Order of two Bloch levels at k = (1/2, 1/2, 0) in a body-centred orthorhombic lattice with space group Ima2

A particle in the infinite continuum has H = −∇² + V, with

V = 1.5 C₁ − 0.8 C₂ + C₃
C₁ = sin x sin y
C₂ = cos y sin z
C₃ = sin x sin 2y cos z

The coordinates are the phases bᵢ·r of the conventional cell's reciprocal basis, so ∇² = ∂x² + 1.5∂y² + 2∂z², with energies in units of ħ²b₁²/2m. Reciprocal vectors G = (h, j, l) have integer entries with h + j + l even, and |G|² = h² + 1.5j² + 2l².

At Bloch vector k = (1/2, 1/2, 0), sector A is odd under (x, y, z) → (−x, −y, z). Sector B is even under (−x, −y, z). Bound their lowest levels, E_A and E_B, and Δ = E_B − E_A.

Bounds are rounded outwards (lower ones down, upper ones up), and each term in a sum's upper bound is rounded up. Percentages, and bounds on Δ for this V, come from the printed numbers.

Term by term V ≥ −(1.5×1 + 0.8×1 + 1×1) = −3.3, and subdividing the cell proves V ≥ v = −2.28.

Sector A has symmetrized waves of kinetic energy 0.625, 2.625, 2.625, …, of which ten are needed.

function | kinetic energy t | mean square
f₁ = sin(x/2 + y/2) | 0.625 | 1/2
f₂ = sin(3x/2 − y/2) | 2.625 | 1/2
f₃ = sin(x/2 − y/2) sin z | 2.625 | 1/4
f₄ = sin(x/2 − 3y/2) | 3.625 | 1/2
f₅ = sin(3x/2 + 3y/2) | 5.625 | 1/2
f₆ = sin(x/2 + 3y/2) sin z | 5.625 | 1/4
f₇ = sin(x/2 + 3y/2) cos z | 5.625 | 1/4
f₈ = sin(3x/2 − 3y/2) cos z | 7.625 | 1/4
f₉ = sin(x/2 − 5y/2) cos z | 11.625 | 1/4
f₁₀ = sin(3x/2 + 5y/2) cos z | 13.625 | 1/4

C₁f₁ = (1/4) f₁ + (1/4) f₂ − (1/4) f₄ − (1/4) f₅
C₂f₁ = (1/2) f₃ + (1/2) f₆
C₃f₁ = (1/4) f₇ + (1/4) f₈ − (1/4) f₉ − (1/4) f₁₀
Vf₁ = 0.375 f₁ + 0.375 f₂ − 0.4 f₃ − 0.375 f₄ − 0.375 f₅ − 0.4 f₆ + 0.25 f₇ + 0.25 f₈ − 0.25 f₉ − 0.25 f₁₀

So f₁ has energy θ = 0.625 + 0.375 = 1, and squared couplings (after normalization) w₂ = 0.375² = 0.140625, w₃ = 0.4²/2 = 0.08, w₄ = 0.375² = 0.140625, w₅ = 0.375² = 0.140625, w₆ = 0.4²/2 = 0.08, w₇ = 0.25²/2 = 0.03125, w₈ = 0.25²/2 = 0.03125, w₉ = 0.25²/2 = 0.03125 and w₁₀ = 0.25²/2 = 0.03125. W = V − v is nonnegative with mean 2.655 in f₁, so Cauchy–Schwarz gives W ≥ |Wf₁⟩⟨Wf₁|/⟨f₁, Wf₁⟩ (Aronszajn). This rank-one term lifts the lowest level of −∇² + v from −1.655 to at least E, for any E between that and the next level, 0.345, at which Σ w/(t + v − E) ≤ 2.655²/(E + 1.655) − 2.655. At E = 0.13 the left side is 0.220625/0.215 + 0.140625/1.215 + 0.251875/3.215 + 0.03125/5.215 + 0.03125/9.215 + 0.03125/11.215 ≤ 1.027 + 0.116 + 0.079 + 0.006 + 0.004 + 0.003 = 1.235 and the right is at least 1.294, so E_A ≥ 0.13. V averages 0 in f₂, so f₁ + u f₂ has energy (1 + 0.75 u + 2.625 u²)/(1 + u²), and u = −0.22 gives E_A ≤ 0.92.

Sector B starts at t = 0.625, 2.625, 2.625, …, of which ten are needed.

function | t | mean square
g₁ = cos(x/2 + y/2) | 0.625 | 1/2
g₂ = cos(3x/2 − y/2) | 2.625 | 1/2
g₃ = cos(x/2 − y/2) sin z | 2.625 | 1/4
g₄ = cos(x/2 − 3y/2) | 3.625 | 1/2
g₅ = cos(3x/2 + 3y/2) | 5.625 | 1/2
g₆ = cos(x/2 + 3y/2) cos z | 5.625 | 1/4
g₇ = cos(x/2 + 3y/2) sin z | 5.625 | 1/4
g₈ = cos(3x/2 − 3y/2) cos z | 7.625 | 1/4
g₉ = cos(x/2 − 5y/2) cos z | 11.625 | 1/4
g₁₀ = cos(3x/2 + 5y/2) cos z | 13.625 | 1/4

C₁g₁ = −(1/4) g₁ + (1/4) g₂ + (1/4) g₄ − (1/4) g₅
C₂g₁ = (1/2) g₃ + (1/2) g₇
C₃g₁ = −(1/4) g₆ + (1/4) g₈ + (1/4) g₉ − (1/4) g₁₀
Vg₁ = −0.375 g₁ + 0.375 g₂ − 0.4 g₃ + 0.375 g₄ − 0.375 g₅ − 0.25 g₆ − 0.4 g₇ + 0.25 g₈ + 0.25 g₉ − 0.25 g₁₀

Here θ = 0.625 − 0.375 = 0.25, and w₂ = 0.375² = 0.140625, w₃ = 0.4²/2 = 0.08, w₄ = 0.375² = 0.140625, w₅ = 0.375² = 0.140625, w₆ = 0.25²/2 = 0.03125, w₇ = 0.4²/2 = 0.08, w₈ = 0.25²/2 = 0.03125, w₉ = 0.25²/2 = 0.03125 and w₁₀ = 0.25²/2 = 0.03125. Now W has mean 1.905, and E = −0.2 lies between −1.655 and 0.345. The sum is 0.220625/0.545 + 0.140625/1.545 + 0.251875/3.545 + 0.03125/5.545 + 0.03125/9.545 + 0.03125/11.545 ≤ 0.405 + 0.092 + 0.072 + 0.006 + 0.004 + 0.003 = 0.582, against 1.905²/1.455 − 1.905 ≥ 0.589, so E_B ≥ −0.2. V averages 0 in g₂, so g₁ + u g₂ has energy (0.25 + 0.75 u + 2.625 u²)/(1 + u²), and u = −0.15 gives E_B ≤ 0.20.

So far −1.12 ≤ Δ ≤ 0.07, which leaves the order open. Now let P project on a sector's n functions of least kinetic energy, listed above or not. Ritz's upper bound ignores the rest. Schur's lower bound keeps the couplings to them, but lowers V to −2.28 among them. Aronszajn's lowers W = V + 2.28 ≥ 0 to WP(PWP)⁻¹PW, and also bounds the second level, which Temple's inequality needs.

sector | n | Ritz (upper) | Schur | Aronszajn | Temple | (upper − best lower)/splitting | time
A | 1 | 1.00 | 0.05 | 0.13 | no bound | 122% | 4 ms
A | 4 | 0.87 | 0.57 | 0.63 | 0.09 | 34% | 4 ms
A | 10 | 0.779 | 0.758 | 0.759 | 0.676 | 2.8% | 4 ms
A | 28 | 0.7670 | 0.7637 | 0.7638 | 0.7380 | 0.45% | 7 ms
A | 63 | 0.764324 | 0.764264 | 0.764265 | 0.763289 | 0.0083% | 15 ms
A | 153 | 0.76427024 | 0.76427007 | 0.76427007 | 0.76426463 | 2.4×10⁻⁵% | 53 ms
B | 1 | 0.25 | −0.28 | −0.20 | −7.20 | 63% | 4 ms
B | 4 | 0.17 | −0.06 | −0.03 | −0.27 | 28% | 4 ms
B | 10 | 0.070 | 0.049 | 0.050 | 0.006 | 2.8% | 5 ms
B | 28 | 0.0571 | 0.0533 | 0.0534 | 0.0385 | 0.52% | 7 ms
B | 63 | 0.054021 | 0.053944 | 0.053945 | 0.053302 | 0.011% | 14 ms
B | 153 | 0.05395155 | 0.05395116 | 0.05395116 | 0.05394495 | 5.5×10⁻⁵% | 55 ms

Hence −0.71031908 ≤ Δ ≤ −0.71031852, and B is lower. Among all the levels at this k (uncertified), E_A is band 2 and E_B is band 1.

First-order perturbation theory gives Δ = −0.75. Second order gives 1 − 0.220625/2 − 0.140625/3 − 0.251875/5 − 0.03125/7 − 0.03125/11 − 0.03125/13 ≈ 0.7827 for A, which is provably too high, by about 2.6% of |Δ|. For B it gives 0.25 − 0.220625/2 − 0.140625/3 − 0.251875/5 − 0.03125/7 − 0.03125/11 − 0.03125/13 ≈ 0.0327, which is provably too low, by about 3.0% of |Δ|.

By Hellmann–Feynman, ⟨C⟩ is a level's slope in that term's amplitude. The means in the converged states are uncertified, and the last column is proved.

term | mean in f₁ | in state A | in g₁ | in state B | Δ without the term
C₁ | 1/4 | 0.04 | −1/4 | −0.42 | [−0.000001, 0.000001]
C₂ | 0 | 0.18 | 0 | 0.10 | [−0.748, −0.747]
C₃ | 0 | −0.03 | 0 | −0.04 | [−0.706, −0.705]